Shooting with a truncated series for a quadratic-plus-quartic potential on the line

(a) A particle on the line has H = −d²/dx² + V with V = x⁴/20 + x²/2 (ħ²/2m = 1). E₀ is its lowest energy. Enclose E₀ with a few terms of a Taylor series.
(b) As in (a), with V = x⁴/10 + x²/2.

(a) The ground state has no node, so work among even states. By symmetry all formulas are written for x > 0.

Solve (H − E)Pφ = 0 by a series P = Σcₙxⁿ with c₀ = 1, and cut it off, leaving (H − E)Pφ = Rφ. If P > 0 and R ≥ 0, Barta's inequality gives E₀ ≥ E. If R ≤ 0 up to a first zero of P, then Pφ cut off there is a trial state, and E₀ ≤ E.

With E = 3/4 and φ = e^(−x²/2), n(n − 1)cₙ = (2n − 15/4)cₙ₋₂ − (1/2)cₙ₋₄ + (1/20)cₙ₋₆. So c₂ = (1/4)/2 = 1/8 and c₄ = (17/32 − 1/2)/12 = 1/384. Stopping there,
  P = x⁴/384 + x²/8 + 1 > 0
  R = x⁸/7680 + 19x⁶/3840 + 23x⁴/2560 ≥ 0
so E₀ ≥ 3/4 = 0.75.

With E = 4/5 and φ = e^(−x²/2), n(n − 1)cₙ = (2n − 19/5)cₙ₋₂ − (1/2)cₙ₋₄ + (1/20)cₙ₋₆. So c₂ = (1/5)/2 = 1/10 and c₄ = (21/50 − 1/2)/12 = −1/150. Stopping there,
  P(6) = 1 + 18/5 − 216/25 < 0
  −R = x⁸/3000 − x⁶/120 + 41x⁴/750 = (1/3000)x⁴(x² − 25/2)² + 31x⁴/12000 ≥ 0 up to x = 6
so E₀ ≤ 4/5 = 0.8.

So 0.750 ≤ E₀ ≤ 0.800, a gap of 6.5% of the zero-point energy. Numerically (uncertified) E₀ ≈ 0.7696. On the same scale the lower bound misses it by 2.5%, and the upper by 4.0%.

(b) With E = 3/4 and φ = e^(−x²/2), n(n − 1)cₙ = (2n − 15/4)cₙ₋₂ − (1/2)cₙ₋₄ + (1/10)cₙ₋₆. So c₂ = (1/4)/2 = 1/8 and c₄ = (17/32 − 1/2)/12 = 1/384. Stopping there,
  P = x⁴/384 + x²/8 + 1 > 0
  R = x⁸/3840 + 43x⁶/3840 + 151x⁴/2560 ≥ 0
so E₀ ≥ 3/4 = 0.75.

With E = 9/10 and φ = e^(−x²/4), n(n − 1)cₙ = (n − 12/5)cₙ₋₂ + (1/4)cₙ₋₄ + (1/10)cₙ₋₆. So c₂ = (−2/5)/2 = −1/5, c₄ = (−8/25 + 1/4)/12 = −7/1200 and c₆ = (−21/1000 − 1/20 + 1/10)/30 = 29/30000. Stopping there,
  P(3) = 1 − 9/5 − 189/400 + 7047/10000 < 0
  −R = −29x¹⁰/300000 + 41x⁸/120000 + 3209x⁶/200000 = x⁶(9 − x²)(29x²/300000 + 317/600000) + 1129x⁶/100000 ≥ 0 up to x = 3
so E₀ ≤ 9/10 = 0.9.

So 0.750 ≤ E₀ ≤ 0.900, a gap of 18% of the zero-point energy. Numerically (uncertified) E₀ ≈ 0.8178. On the same scale the lower bound misses it by 8.3%, and the upper by 10%.